A hexagon in the magnetic field B = 1.5

The vertices are (0, 0), (1, 0), (5, 1), (5, 3), (2, 3) and (0, 2). Bound the lowest eigenvalue λ₁ of the continuum (−i∇ − A)², with curl A = B and hard walls.

Bounds, including that on |A|, are rounded outwards (lower ones down, upper ones up). Percentages come from the printed bounds.

The flux is 1.5×12/2π = 2.86 quanta. Take A = B(0.1x − 0.7y + 0.9, 0.3x − 0.1y − 0.6).

corner | A/B | squared
(0, 0) | (0.9, −0.6) | 1.17
(1, 0) | (1, −0.3) | 1.09
(5, 1) | (0.7, 0.8) | 1.13
(5, 3) | (−0.7, 0.6) | 0.85
(2, 3) | (−1, −0.3) | 1.09
(0, 2) | (−0.5, −0.8) | 0.89

So |A| ≤ 1.09B, and by the triangle inequality no √λₙ moves faster than 1.09 per unit of B. If the bound so carried for level n exceeds Ritz value n − 1, Lehmann–Goerisch restores tight lower bounds below n. Each step thus spends at least one level. At B = 0, where Lehmann–Goerisch starts the chain from Liu's bound on a higher level, 2.0048 ≤ λ₁ ≤ 2.0049. Each row carries one bound to the next field, checks it against the Ritz value below it, and encloses λ₁ there.

at the old B | new B | carried bound | Ritz | λ₁
λ₁₆ ≥ 21.23 | 0.13 | (√21.23 − 0.1417)² ≥ 19.94 | λ₁₅ ≤ 19.83 | 2.007 to 2.008
λ₁₄ ≥ 19.60 | 0.34 | (√19.60 − 0.2289)² ≥ 17.62 | λ₁₃ ≤ 17.52 | 2.023 to 2.024
λ₁₃ ≥ 17.45 | 0.38 | (√17.45 − 0.0436)² ≥ 17.08 | λ₁₂ ≤ 17.02 | 2.027 to 2.028
λ₁₂ ≥ 16.91 | 0.6 | (√16.91 − 0.2398)² ≥ 14.99 | λ₁₁ ≤ 14.87 | 2.061 to 2.062
λ₁₁ ≥ 14.83 | 0.62 | (√14.83 − 0.0218)² ≥ 14.66 | λ₁₀ ≤ 14.57 | 2.065 to 2.066
λ₁₀ ≥ 14.51 | 0.71 | (√14.51 − 0.0981)² ≥ 13.77 | λ₉ ≤ 13.65 | 2.083 to 2.084
λ₉ ≥ 13.62 | 0.99 | (√13.62 − 0.3052)² ≥ 11.46 | λ₈ ≤ 11.38 | 2.157 to 2.158
λ₈ ≥ 11.35 | 1.17 | (√11.35 − 0.1962)² ≥ 10.06 | λ₇ ≤ 9.988 | 2.217 to 2.218
λ₇ ≥ 9.966 | 1.25 | (√9.966 − 0.0872)² ≥ 9.423 | λ₆ ≤ 9.360 | 2.246 to 2.247
λ₆ ≥ 9.347 | 1.48 | (√9.347 − 0.2507)² ≥ 7.876 | λ₅ ≤ 7.802 | 2.341 to 2.342
λ₅ ≥ 7.789 | 1.5 | (√7.789 − 0.0218)² ≥ 7.667 | λ₄ ≤ 6.907 | 2.35019 to 2.35024

After 11 steps with 651 quintic functions (1.6 s), 2.35019 ≤ λ₁ ≤ 2.35024, a width of 0.014% of the magnetic shift, which is about 2.35024 − 2.0048 = 0.34544. Also 3.374 ≤ λ₂ ≤ 3.375 and 4.866 ≤ λ₃ ≤ 4.867. The Landau bound λ₁ ≥ B reaches 64% of λ₁, and the diamagnetic bound, which is the field-free 2.0048, reaches 85%. Uncertified, the field-free state has the position covariance C ≈ [0.710, 0.120; 0.120, 0.233], so its shift B² det C/tr C ≈ 0.360 in the best linear gauge is 1.04 times the true one.